H₆⁵⁺ as an even chain of six, lowest π state: a two-sided bound from Temple's inequality, with the next level bounded by Sturmians

An electron moves around these fixed nuclei, with positions (x, y, z) in bohr:
  1: charge 1 at (0, 0, −2.5)
  2: charge 1 at (0, 0, −1.5)
  3: charge 1 at (0, 0, −0.5)
  4: charge 1 at (0, 0, 0.5)
  5: charge 1 at (0, 0, 1.5)
  6: charge 1 at (0, 0, 2.5)
E is the lowest level that is odd in x. In atomic units, without the constant repulsion between the nuclei, H = −∇²/2 + V, where V is the sum over the nuclei of −(charge)/(distance from the nucleus). The lowest such state is χ = x times a positive function, as it has no nodes beyond those that its symmetry forces. Since ∇²χ = 0, ∇²(χf) = χΔf, where Δf = ∇²f + 2∇χ·∇f/χ.
A variational calculation with many Gaussians gives E ≈ −2.1032 (computed). It guides the search, but the proof does not rely on it. The task is to bound E from both sides, without a basis set. Proved bounds are rounded outwards at each step, and the window comes from the printed bounds.

Let E₁ be the next level among states that are odd in x and even in y and z, as the lowest one is. On these states (H − E)(H − E₁) ≥ 0, as no level lies between. For a trial state with mean ⟨H⟩ < E₁ and variance σ² = ⟨H²⟩ − ⟨H⟩², that gives
  ⟨H⟩ − σ²/(E₁ − ⟨H⟩) ≤ E ≤ ⟨H⟩ (Temple's inequality).
E₁ may be replaced by a proved lower bound that is still above ⟨H⟩, but not by a variational estimate, which is too high. So first bound E₁ from below.

Let T = (k² − ∇²)/2. By the Birman–Schwinger principle, H has as many levels below −k²/2 as −kT⁻¹V has eigenvalues above k. For one nucleus of charge Z, that operator's eigenvalues are Z/n, and its eigenfunctions are the Sturmians of shell n, which are hydrogen-like orbitals that all have the exponent k. Keep the shells n ≤ N on each nucleus, and raise its other eigenvalues to Z/(N + 1). In the inner product ⟨f|T|g⟩, that gives
  −kT⁻¹V ≤ C + F,
where the number C is the sum of Z/(N + 1) over the nuclei, and F is the sum of Z(1/n − 1/(N + 1)) times the projection on each shell that is kept. F has finite rank, so its eigenvalues are those of a small matrix of the Sturmians' overlaps. These are polynomials times exponentials, such as (1 + kR) exp(−kR) for two 1s Sturmians a distance R apart. If C plus F's second largest eigenvalue on these states is at most k, then E₁ ≥ −k²/2. Each step tries one more shell on each group of nuclei, up to N = 3, and keeps the best if it gains enough. Here are the smallest such k, rounded up, as shells are added, where N is listed for the groups of nuclei {1, 6}, {2, 5} and {3, 4}:
  N | size of the matrix | C | k | F's two largest eigenvalues | −k²/2, rounded down
  2, 2, 2 | 3 | 2.000 | 2.18 | 0.367, 0.172 | −2.38
  3, 2, 2 | 5 | 1.833 | 2.06 | 0.442, 0.223 | −2.13 (kept)
  2, 3, 2 | 5 | 1.833 | 2.09 | 0.470, 0.253 | −2.19
  2, 2, 3 | 5 | 1.833 | 2.07 | 0.510, 0.232 | −2.15
  3, 3, 2 | 7 | 1.667 | 1.98 | 0.550, 0.304 | −1.97
  3, 2, 3 | 7 | 1.667 | 1.95 | 0.582, 0.278 | −1.91 (kept)
  3, 3, 3 | 9 | 1.500 | 1.86 | 0.710, 0.353 | −1.73 (kept)
At k = 1.86, the condition was verified in interval arithmetic, which proves E₁ ≥ −1.73.

Terms that are alike share a coefficient, and are written as sums:
  Σ is over all the nuclei
  Σ_A is over nuclei 1 and 6
  Σ_B is over nuclei 2 and 5
  Σ_C is over nuclei 3 and 4
  Σ_K is over the pairs (1, 2) and (6, 5), 1.0 apart
  Σ_L is over the pairs (2, 3) and (5, 4), 1.0 apart
  Σ_M is over the pair (3, 4), 1.0 apart
Inside a sum, a is the electron's distance from the first nucleus and b from the second. So |∇a| = 1 and Δa = 4/a, and c = ∇a·∇b is the cosine of the angle between the directions to the two nuclei. Also r² = x² + y² + z².

Now take ψ = χP, with P a combination of Slater-like functions, so that Hψ = χ(VP − ΔP/2). The variance is the mean square of Hψ/ψ − ⟨H⟩, the deviation of the local energy. The tables of regions show where that is large, but do not steer the search. Each round scans a fixed list of functions, with exponents and constants sized from the variational calculation, skipping any that are nearly combinations of those in use. Of the candidates that do not raise ⟨H⟩ too far, it keeps the one that gives the least σ². The others shown are sampled afterwards, favouring a low σ² or ⟨H⟩ but leaving out near-ties with the one kept. These rounds are only computed, and the last state is then treated rigorously.

Using the computed E, draw an exponent at random near 0.9√(−2E), and round it. Start with equal orbitals on all the nuclei, P = Σ(exp(−1.8a)).
Then ⟨H⟩ ≈ −1.949 and σ² ≈ 0.38. Temple's correction is about 0.38/0.22 ≈ 1.7.

Round 1. The variance comes from these regions:
  region | probability | share of σ² | mean deviation there
  within 0.3 of nucleus 1 or 6 | under 0.5% | 12% | 6
  within 0.3 of nucleus 2 or 5 | under 0.5% | 8% | 4.2
  within 0.3 of nucleus 3 or 4 | under 0.5% | 7% | 3.7
  in between | 98% | 73% | within ±0.05
  over 3 from every nucleus | 2% | under 0.5% | −0.17
Some of the candidates have these Laplacians:
  f = Σ_M((a + b) exp(−0.9a − 0.9b)), Δf = Σ_M((4/a − 3.6(a + b)/a + 4/b − 3.6(a + b)/b − 3.6(1 + c) + 1.62(1 + c)(a + b)) exp(−0.9a − 0.9b)).
  f = Σ_M(exp(−0.9a − 0.9b)), Δf = Σ_M((−3.6/a − 3.6/b + 1.62(1 + c)) exp(−0.9a − 0.9b)).
  f = exp(−1.8√(2 + r²)), Δf = (3.24r²/(2 + r²) + 1.8r²/((2 + r²)√(2 + r²)) − 9/√(2 + r²)) exp(−1.8√(2 + r²)).
With the coefficients that minimize σ² for each of the 90 candidates, the results include:
  function | its coefficient | ⟨H⟩ | σ²
  Σ_M((a + b) exp(−0.9a − 0.9b)) | 3.3 | −2.082 | 0.0441
  Σ_M(exp(−0.9a − 0.9b)) | 5.5 | −2.051 | 0.213
  exp(−1.8√(2 + r²)) | 29 | −2.091 | 0.0373
Keep exp(−1.8√(2 + r²)). Rounded, P = Σ(exp(−1.8a)) + 30 exp(−1.8√(2 + r²)).
Then ⟨H⟩ ≈ −2.09 and σ² ≈ 0.037. Temple's correction is about 0.037/0.36 ≈ 0.10.

Round 2. The variance comes from these regions:
  region | probability | share of σ² | mean deviation there
  within 0.3 of nucleus 1 or 6 | under 0.5% | 9% | 5
  within 0.3 of nucleus 2 or 5 | under 0.5% | 1% | 0.8
  within 0.3 of nucleus 3 or 4 | under 0.5% | 1% | −0.48
  in between | 97% | 89% | within ±0.005
  over 3 from every nucleus | 3% | under 0.5% | 0.07
Some of the candidates have these Laplacians:
  f = Σ_A(a exp(−1.8a)), Δf = Σ_A((4/a − 10.8 + 3.24a) exp(−1.8a)).
  f = Σ_L(exp(−0.9a − 0.9b)), Δf = Σ_L((−3.6/a − 3.6/b + 1.62(1 + c)) exp(−0.9a − 0.9b)).
  f = z² exp(−3√(5 + r²)), Δf = (2 + 9r²z²/(5 + r²) + 3r²z²/((5 + r²)√(5 + r²)) − 27z²/√(5 + r²)) exp(−3√(5 + r²)).
With the coefficients that minimize σ² for each of the 89 candidates, the results include:
  function | its coefficient | ⟨H⟩ | σ²
  Σ_A(a exp(−1.8a)) | 0.20 | −2.0901 | 0.0367
  Σ_M((a + b) exp(−0.9a − 0.9b)) | 1.1 | −2.0902 | 0.0355
  Σ_L(exp(−0.9a − 0.9b)) | 6.5 | −2.1000 | 0.00965
  z² exp(−3√(5 + r²)) | 620 | −2.0989 | 0.0155
Keep Σ_L(exp(−0.9a − 0.9b)). Rounded, P = Σ(exp(−1.8a)) + 50 exp(−1.8√(2 + r²)) + 6 Σ_L(exp(−0.9a − 0.9b)).
Then ⟨H⟩ ≈ −2.100 and σ² ≈ 0.0097. Temple's correction is about 0.0097/0.37 ≈ 0.026.

Round 3. The variance comes from these regions:
  region | probability | share of σ² | mean deviation there
  within 0.3 of nucleus 1 or 6 | under 0.5% | 3% | 1.8
  within 0.3 of nucleus 2 or 5 | under 0.5% | 11% | 1.3
  within 0.3 of nucleus 3 or 4 | under 0.5% | 1% | −0.13
  in between | 98% | 84% | within ±0.005
  over 3 from every nucleus | 2% | 1% | 0.06
Some of the candidates have these Laplacians:
  f = Σ_B(a² exp(−3a)), Δf = Σ_B((10 − 24a + 9a²) exp(−3a)).
  f = Σ_M(b² exp(−1.8a) + a² exp(−1.8b)), Δf = Σ_M((10 − 7.2b²/a + 3.24b² − 7.2bc) exp(−1.8a) + (10 − 7.2a²/b + 3.24a² − 7.2ac) exp(−1.8b)).
  f = Σ_K((b² − a²) exp(−3b)), Δf = Σ_K((12a²/b − 24b − 9a² + 12ac + 9b²) exp(−3b)).
  f = Σ_K(exp(−1.8b)/(2 + a)), Δf = Σ_K((−7.2/(b(2 + a)) + 3.24/(2 + a) − 4/(a(2 + a)²) + 3.6c/(2 + a)² + 2/(2 + a)³) exp(−1.8b)).
With the coefficients that minimize σ² for each of the 88 candidates, the results include:
  function | its coefficient | ⟨H⟩ | σ²
  Σ_B(a² exp(−3a)) | 4.8 | −2.1025 | 0.00409
  Σ_M(b² exp(−1.8a) + a² exp(−1.8b)) | 0.086 | −2.1001 | 0.00954
  Σ_K((b² − a²) exp(−3b)) | 1.3 | −2.1017 | 0.00524
  Σ_K(exp(−1.8b)/(2 + a)) | −0.79 | −2.0999 | 0.00948
Keep Σ_B(a² exp(−3a)). Rounded, P = Σ(exp(−1.8a)) + 50 exp(−1.8√(2 + r²)) + 6 Σ_L(exp(−0.9a − 0.9b)) + 5 Σ_B(a² exp(−3a)).
Then ⟨H⟩ ≈ −2.102 and σ² ≈ 0.0042. Temple's correction is about 0.0042/0.37 ≈ 0.011.

Round 4. The variance comes from these regions:
  region | probability | share of σ² | mean deviation there
  within 0.3 of nucleus 1 or 6 | under 0.5% | 5% | 1.3
  within 0.3 of nucleus 2 or 5 | under 0.5% | 2% | −0.22
  within 0.3 of nucleus 3 or 4 | under 0.5% | 4% | −0.26
  in between | 98% | 88% | within ±0.005
  over 3 from every nucleus | 2% | 1% | 0.037
Some of the candidates have these Laplacians:
  f = Σ_A(exp(−1.8a)), Δf = Σ_A((3.24 − 7.2/a) exp(−1.8a)).
  f = Σ_L(exp(−1.8b)/(5 + a)), Δf = Σ_L((−7.2/(b(5 + a)) + 3.24/(5 + a) − 4/(a(5 + a)²) + 3.6c/(5 + a)² + 2/(5 + a)³) exp(−1.8b)).
  f = Σ_L((b − a) exp(−1.8b)), Δf = Σ_L((−4/a + 4/b − 10.8 + 7.2a/b − 3.24a + 3.24b + 3.6c) exp(−1.8b)).
  f = Σ_K(exp(−1.8a)/(5 + b)), Δf = Σ_K((−7.2/(a(5 + b)) + 3.24/(5 + b) − 4/(b(5 + b)²) + 3.6c/(5 + b)² + 2/(5 + b)³) exp(−1.8a)).
  f = exp(−1.8√(5 + r²)), Δf = (3.24r²/(5 + r²) + 1.8r²/((5 + r²)√(5 + r²)) − 9/√(5 + r²)) exp(−1.8√(5 + r²)).
  f = Σ_K((a + b)² exp(−0.9a − 0.9b)), Δf = Σ_K((8(a + b)/a − 3.6(a + b)²/a + 8(a + b)/b − 3.6(a + b)²/b + 4(1 + c) − 7.2(1 + c)(a + b) + 1.62(1 + c)(a + b)²) exp(−0.9a − 0.9b)).
With the coefficients that minimize σ² for each of the 87 candidates, the results include:
  function | its coefficient | ⟨H⟩ | σ²
  Σ_A(exp(−1.8a)) | −0.72 | −2.10288 | 0.00180
  Σ_L(exp(−1.8b)/(5 + a)) | 2.8 | −2.10251 | 0.00373
  Σ_L((b − a) exp(−1.8b)) | −0.56 | −2.10256 | 0.00300
  Σ_K(exp(−1.8a)/(5 + b)) | −4.2 | −2.10284 | 0.00215
  exp(−1.8√(5 + r²)) | −9.4 | −2.10252 | 0.00402
  Σ_K((a + b)² exp(−0.9a − 0.9b)) | no gain (meaning under about 1%)
Keep Σ_A(exp(−1.8a)). Rounded, P = Σ(exp(−1.8a)) + 21 exp(−1.8√(2 + r²)) + 1.5 Σ_L(exp(−0.9a − 0.9b)) + 3 Σ_B(a² exp(−3a)) − 0.7 Σ_A(exp(−1.8a)).
Then ⟨H⟩ ≈ −2.1029 and σ² ≈ 0.0018. Temple's correction is about 0.0018/0.37 ≈ 0.0049.

Round 5. The variance comes from these regions:
  region | probability | share of σ² | mean deviation there
  within 0.3 of nucleus 1 or 6 | under 0.5% | 1% | 0.13
  within 0.3 of nucleus 2 or 5 | under 0.5% | 10% | 0.1
  within 0.3 of nucleus 3 or 4 | under 0.5% | 11% | 0.24
  in between | 98% | 77% | −0.001
  over 3 from every nucleus | 2% | 1% | 0.023
Some of the candidates have these Laplacians:
  f = Σ_B(exp(−1.8a)/(5 + a)), Δf = Σ_B((−7.2/(a(5 + a)) + 3.24/(5 + a) − 4/(a(5 + a)²) + 3.6/(5 + a)² + 2/(5 + a)³) exp(−1.8a)).
  f = Σ_K((a − b)² exp(−0.9a − 0.9b)), Δf = Σ_K((8(a − b)/a − 3.6(a − b)²/a − 8(a − b)/b − 3.6(a − b)²/b + 4(1 − c) + 1.62(1 + c)(a − b)²) exp(−0.9a − 0.9b)).
  f = Σ_M(exp(−1.44a − 0.36b) + exp(−0.36a − 1.44b)), Δf = Σ_M((−5.76/a − 1.44/b + 0.1296(17 + 8c)) exp(−1.44a − 0.36b) + (−1.44/a − 5.76/b + 0.1296(17 + 8c)) exp(−0.36a − 1.44b)).
  f = Σ_C(a² exp(−6a)), Δf = Σ_C((10 − 48a + 36a²) exp(−6a)).
With the coefficients that minimize σ² for each of the 85 candidates, the results include:
  function | its coefficient | ⟨H⟩ | σ²
  Σ_B(exp(−1.8a)/(5 + a)) | no gain
  Σ_K((a − b)² exp(−0.9a − 0.9b)) | −0.23 | −2.10290 | 0.00163
  Σ_M(exp(−1.44a − 0.36b) + exp(−0.36a − 1.44b)) | 0.14 | −2.10285 | 0.00172
  z² exp(−3√(5 + r²)) | 110 | −2.10299 | 0.00148
  Σ_C(a² exp(−6a)) | 2.9 | −2.10288 | 0.00141
Keep Σ_C(a² exp(−6a)). Rounded, P = Σ(exp(−1.8a)) + 21 exp(−1.8√(2 + r²)) + 1.4 Σ_L(exp(−0.9a − 0.9b)) + 3 Σ_B(a² exp(−3a)) − 0.7 Σ_A(exp(−1.8a)) + 3 Σ_C(a² exp(−6a)).
Then ⟨H⟩ ≈ −2.1029 and σ² ≈ 0.0014. Temple's correction is about 0.0014/0.37 ≈ 0.0038.

Round 6. The variance comes from these regions:
  region | probability | share of σ² | mean deviation there
  within 0.3 of nucleus 1 or 6 | under 0.5% | 1% | 0.16
  within 0.3 of nucleus 2 or 5 | under 0.5% | 12% | 0.1
  within 0.3 of nucleus 3 or 4 | under 0.5% | 3% | 0.06
  in between | 98% | 82% | −0.001
  over 3 from every nucleus | 2% | 2% | 0.023
Some of the candidates have these Laplacians:
  f = Σ_L(exp(−1.5a − 1.5b)), Δf = Σ_L((−6/a − 6/b + 4.5 + 4.5c) exp(−1.5a − 1.5b)).
  f = Σ_K(exp(−3a − 3b)), Δf = Σ_K((−12/a − 12/b + 18 + 18c) exp(−3a − 3b)).
  f = Σ_M((a − b)² exp(−0.9a − 0.9b)), Δf = Σ_M((8(a − b)/a − 3.6(a − b)²/a − 8(a − b)/b − 3.6(a − b)²/b + 4(1 − c) + 1.62(1 + c)(a − b)²) exp(−0.9a − 0.9b)).
  f = Σ_L(a² exp(−1.8b)), Δf = Σ_L((10 − 7.2a²/b + 3.24a² − 7.2ac) exp(−1.8b)).
  f = Σ_A(exp(−3a)), Δf = Σ_A((9 − 12/a) exp(−3a)).
With the coefficients that minimize σ² for each of the 84 candidates, the results include:
  function | its coefficient | ⟨H⟩ | σ²
  Σ_L(exp(−1.5a − 1.5b)) | −1.5 | −2.10302 | 0.00101
  Σ_K(exp(−3a − 3b)) | 0.81 | −2.10290 | 0.00132
  Σ_M((a − b)² exp(−0.9a − 0.9b)) | −0.21 | −2.10291 | 0.00128
  Σ_L(a² exp(−1.8b)) | 0.043 | −2.10290 | 0.00136
  Σ_A(exp(−3a)) | no gain
  z² exp(−3√(5 + r²)) | 140 | −2.10307 | 9.17×10⁻⁴
Keep z² exp(−3√(5 + r²)). Rounded, P = Σ(exp(−1.8a)) + 21 exp(−1.8√(2 + r²)) + Σ_L(exp(−0.9a − 0.9b)) + 2 Σ_B(a² exp(−3a)) − 0.7 Σ_A(exp(−1.8a)) + 3 Σ_C(a² exp(−6a)) + 140z² exp(−3√(5 + r²)).
Then ⟨H⟩ ≈ −2.1031 and σ² ≈ 9.4×10⁻⁴. Temple's correction is about 9.4×10⁻⁴/0.37 ≈ 0.0025.
One more round still finds a gain, but only six rounds were planned, so stop here.

For the last state kept, integration with interval arithmetic on boxes, with separate bounds at the nuclei and far away, gives −2.10320 ≤ ⟨H⟩ ≤ −2.10294 and σ² ≤ 9.46×10⁻⁴. Temple's correction is at most 9.46×10⁻⁴/0.372 ≤ 0.00255, which proves −2.10575 ≤ E ≤ −2.10294, a window of 0.0028.